Gap of the AKLT model on a decorated honeycomb lattice

Put a spin 3/2 on each vertex of degree 3 of the honeycomb lattice (the hubs), and 2 spins 1 along each edge. H sums, over neighbouring pairs, the projector on their highest total spin. Its unique ground state Ω has one spin-½ singlet on each bond. Bound the gap Δ on all large tori.

All bounds and ranges are rounded outwards (lower limits down, upper ones up). The percentage width comes from the printed bounds.

A star is a hub with ℓ sites on each leg. Its zero-energy states are labelled by a free spin ½ at the end of each leg. Their Gram matrix is the hub's symmetrizer, with each site multiplying its leg's σᶻ by −1/3 and σˣ, σʸ by −1/3. Normalized to mean 1, it has the eigenvalues
ℓ = 1: 8/9 (×4), 10/9 (×4)
ℓ = 2: 80/81 (×4), 82/81 (×4)

Neighbouring stars share 2ℓ − 2 sites. Let δ be the cosine of the least nonzero angle between their zero-energy spaces, which such Gram matrices determine. The projectors P on the stars' excited states obey {P,P′} ≥ −δ(P + P′), and other pairs commute. So ΣP has a gap of at least 1 − 3δ:
ℓ | shared sites b | (1/3)ᵇ, for comparison | δ ≤ | 1 − 3δ ≥ | seconds, including any work on the star's gap below
2 | 2 | 0.111 | 0.119 | 0.643 | 0.6

The star with ℓ = 1 can be diagonalized. Its lowest sectors:
Sᶻ | states | zero modes | next level ≥
1/2 | 22 | 3 | 0.2834
3/2 | 17 | 1 | 0.2834
5/2 | 10 | 0 | 0.2834
7/2 | 4 | 0 | 1.1999
Longer legs are glued on one at a time, each sharing one site with the star. Parts with gaps e and e′, whose zero-energy spaces meet at cosine d, have a joint gap of at least [e + e′ − √((e − e′)² + 4ee′d²)]/2. A star's terms add up to at least eP, and no bond lies in more than two stars, so H ≥ (e/2)ΣP.
For ℓ = 2, a leg has e′ ≥ 0.9999. The steps have d ≤ 0.504, 0.464, 0.429 and leave e ≥ 0.194, 0.145, 0.114, whereas diagonalizing that star gives 0.312. So Δ ≥ 0.312 × 0.643/2 ≥ 0.100.

Upper bound. Act on Ω with Σ(−1)ⁱuᵢOᵢ over the spins 1 of one edge, which by symmetry gives a state orthogonal to it. On that edge and its two hubs, Ω is an unknown mixture within 9 zero-energy states, so the trial energy lies between the extreme eigenvalues of a problem of that size. Where O = Sᶻ and S⁺ share a u, only the better is listed:
O | u | trial energy
Sᶻ | 1, 1 | 0.359 to 0.58

So the model is gapped, with 0.100 ≤ Δ ≤ 0.58, a width of 83% of the upper bound.